The muonic molecule ddμ with rounded masses: a lower bound from the local energy, built term by term

Particles 1, 2 and 3 move with masses 18, 18 and 1 and charges 1, 1 and −1, and their centre of mass is at rest. The distances of 1 and 2 from 3 are a and b, and from each other u. Throughout, ∇² stands for Σ∇ᵢ²/mᵢ and ∇f·∇g for Σ∇ᵢf·∇ᵢg/mᵢ, summed over the moving particles. E is the ground-state energy. In units with ħ = 1, in which the Coulomb energy of unit charges at unit distance is 1,
  H = −∇²/2 + V, with V = −1/a − 1/b + 1/u.
A large variational calculation gives E ≈ −0.531702 (computed), and the continuum starts at −9/19. The task is to prove a lower bound without a basis set.

The configurations are |a − b| ≤ u ≤ a + b. The cosines of the triangle's angles at 1, 2 and 3 are c₁ = (a² + u² − b²)/(2au), c₂ = (b² + u² − a²)/(2bu) and c = (a² + b² − u²)/(2ab). The lowest state is unique and has no nodes, so it is a function of a, b and u that is symmetric in a and b. With Δ = ∇²,
  |∇a|² = 19/18, |∇b|² = 19/18, |∇u|² = 1/9, ∇a·∇b = c, ∇a·∇u = c₁/18, ∇b·∇u = c₂/18, Δa = 19/(9a), Δb = 19/(9b), Δu = 2/(9u).

The local energy of φ = exp(−S) is
  W = Hφ/φ = V + ΔS/2 − |∇S|²/2.
For any state ψ of this form, integration by parts gives ⟨ψ|H − W|ψ⟩ = ∫|∇ψ − ψ∇φ/φ|²/2 ≥ 0, so E ≥ inf W (Barta's inequality). Here S must be finite inside the region. It may have cusps, but no kink across a surface, which would add a delta function to W. W is concave in the coefficients of S, so optimizing them is a convex problem with one constraint for each configuration, and only a few constraints are active. Adding a multiple of f to S changes W at the rate Δf/2 − ∇S·∇f. It can raise the best bound by at most its coefficient times the sum of these rates, weighted by the active constraints' Lagrange multipliers. Limits are for ε → 0⁺. Where W diverges, the constraint is that its leading coefficient is not negative, and the rates are those of that coefficient. The rates use the printed coefficients. Multipliers and optimized values are only computed. The multipliers add up to 1, apart from those where W diverges, and negligible ones are left out. “Proved” means that W ≥ the bound, with its denominators cleared, was verified rigorously for all configurations by Bernstein subdivision. Proved bounds are rounded down, and the gaps and their percentages come from the bounds and E as printed.

Start with S = α(a + b) + βu, for which
  W = (19α − 18)/(18a) + (19α − 18)/(18b) + (β + 9)/(9u) − 19α²/18 − β²/18 − α²c − αβc₁/18 − αβc₂/18.
With β = 0 and α = 0.95, E ≥ −1.86 is proved, which leaves a gap of 1.3 to the computed E.
At the optimum, the active constraints are:
  (1) a = 1/ε + 2, b = 2, u = 1/ε (particle 1 far away, in line on the same side of 3): W → −37α²/18 − β²/18 + 19α/36 − 1/2, multiplier 1
  (2) a = 2 + ε, b = ε, u = 2 (particle 2 at 3, in line on the same side of 3): εW → 19α/18 − 1, multiplier 3.2
Constraint (1) lies on a = 1/ε + b, u = 1/ε, where
  W → (19α − 18)/(18b) − 37α²/18 − β²/18.

Each new term comes from a scan of simple ones, with constants sized from the variational wave function. Every candidate in turn is added, with all the coefficients roughly optimized, and one is picked by how much of the gap it closes, with a penalty for a long Δf. The other candidates shown are sampled afterwards, favouring those that gain, but leaving out any that beat it or nearly tie. Pairs of the candidates shown are tried too, though some may be skipped. A pair is kept only if it looks clearly better than those tried that include the term picked and have no tiny coefficient. The search also tries dropping a term that it added earlier, or changing any constant in it. These tries are reported only when they are adopted.

Round 1. About 50 candidates are tried for a term γf, including these:
  f = ab/(a + b + u), Δf = 19a/(9b(a + b + u)) + 19b/(9a(a + b + u)) + 2c/(a + b + u) − a(38 + 18c + c₂)/(9(a + b + u)²) − 2ab/(9u(a + b + u)²) − b(38 + 18c + c₁)/(9(a + b + u)²) + 2ab(20 + 18c + c₁ + c₂)/(9(a + b + u)³).
  f = a²/(2 + a + b + u) + b²/(2 + a + b + u).
  f = a²/(20 + a + b + u) + b²/(20 + a + b + u).
  f = (a − u)²/(5 + a + u)³ + (b − u)²/(5 + b + u)³.
  f = au/(2 + a + u)² + bu/(2 + b + u)².
  f = (a − u)²/(20 + a + u)³ + (b − u)²/(20 + b + u)³.
The rates are left out, because not all their weighted sums are reliable.
With all the coefficients optimized again:
  f | best γ | bound
  ab/(a + b + u) | 0.58 | −1.34
  a²/(2 + a + b + u) + b²/(2 + a + b + u) | −1.2 | −0.85
  a²/(20 + a + b + u) + b²/(20 + a + b + u) | −1.4 | −1.13
  (a − u)²/(5 + a + u)³ + (b − u)²/(5 + b + u)³ | no gain (meaning under about 1% of what is left to gain)
  au/(2 + a + u)² + bu/(2 + b + u)² | no gain
  (a − u)²/(20 + a + u)³ + (b − u)²/(20 + b + u)³ | no gain
Keep a²/(2 + a + b + u) + b²/(2 + a + b + u), so that S = α(a + b) + βu + γ(a²/(2 + a + b + u) + b²/(2 + a + b + u)).
With γ = −1.23, β = 0.2 and α = 0.95, E ≥ −0.86 is proved, which leaves a gap of 0.33.
At the optimum, the active constraints are:
  (1) a = 1/ε² + 1/ε, b = 1/ε, u = 1/ε² (both far away, in line on the same side of 3): W → −37α²/18 − 37αγ/36 − β²/18 − βγ/36 − 19γ²/144, multiplier 0.63
  (2) a = 0.8, b = 0.4, u = 1 (108° apart as seen from 3): multiplier 0.25
  (3) a = 1/ε² + 0.5/ε, b = 0.5/ε, u = 1/ε² + 1/ε (both far away, in line on opposite sides of 3): W → −α²/18 − αβ/9 − β²/18 − 37γ²/72, multiplier 0.12
  (4) a = ε + ε², b = ε², u = ε (both at 3, in line on the same side of 3): ε²W → 19α/18 − 1, multiplier 0.88

Round 2. About 50 candidates are tried for a term δf, including these:
  f = u²/(2 + a + b + u), Δf = 2/(3(2 + a + b + u)) − 19u²/(9a(2 + a + b + u)²) − 19u²/(9b(2 + a + b + u)²) − 2u(3 + c₁ + c₂)/(9(2 + a + b + u)²) + 2u²(20 + 18c + c₁ + c₂)/(9(2 + a + b + u)³).
  f = ab/(a + b + u).
  f = 1/(20 + a + b + u), Δf = −19/(9a(20 + a + b + u)²) − 19/(9b(20 + a + b + u)²) − 2/(9u(20 + a + b + u)²) + 2(20 + 18c + c₁ + c₂)/(9(20 + a + b + u)³).
  f = au/(2 + a + u)² + bu/(2 + b + u)².
  f = abu/(20 + a + b + u)².
  f = a²/(20 + a + b + u) + b²/(20 + a + b + u).
  f = ln(5 + a + b − u), Δf = 19/(9a(5 + a + b − u)) + 19/(9b(5 + a + b − u)) − 2/(9u(5 + a + b − u)) − (20 + 18c − c₁ − c₂)/(9(5 + a + b − u)²).
With all the coefficients optimized again:
  f | rates at (1), (2), (3), (4) | weighted sum | best δ | bound
  u²/(2 + a + b + u) | 0.67, −0.13, −0.064, 0 | 0.38 | 1.6 | −0.65
  ab/(a + b + u) | −0.66, 0.42, −0.66, 0.53 | 0.076 | no gain
  1/(20 + a + b + u) | 0, −0.0059, 0, −0.0026 | −0.0038 | −69 | −0.72
  au/(2 + a + u)² + bu/(2 + b + u)² | 0, 0.10, 0, 0 | 0.025 | 3.8 | −0.84
  abu/(20 + a + b + u)² | −0.33, 0.0031, −0.33, 0 | −0.25 | −1.6 | −0.70
  a²/(20 + a + b + u) + b²/(20 + a + b + u) | −0.66, 0.23, 1.3, 0 | −0.20 | −0.46 | −0.84
  ln(5 + a + b − u) | 0, 0.54, 0, 0.21 | 0.32 | 0.75 | −0.75
Keep u²/(2 + a + b + u), so that S = α(a + b) + βu + γ(a²/(2 + a + b + u) + b²/(2 + a + b + u)) + δu²/(2 + a + b + u).
With δ = 1.6, γ = −1.05, β = −0.7 and α = 1.085, E ≥ −0.647 is proved, which leaves a gap of 0.12.

So far, S = 1.085(a + b) − 0.7u − 1.05(a²/(2 + a + b + u) + b²/(2 + a + b + u)) + 1.6u²/(2 + a + b + u)
gives E ≥ −0.647. The gap is 8.7% of the first one, and 200% of the binding energy.

The search went further. Those steps are left out, as each gained little or was not proved, but they did lead to a better bound. The best one proved is E ≥ −0.625, which leaves a gap of 0.093, and comes from
  S = 1.065(a + b) − 0.7u − 1.03(a²/(2 + a + b + u) + b²/(2 + a + b + u)) + 1.5u²/(2 + a + b + u) − 30(a − b)²/(10 + a + b)³ + 0.06 ln(5 + a² + b²).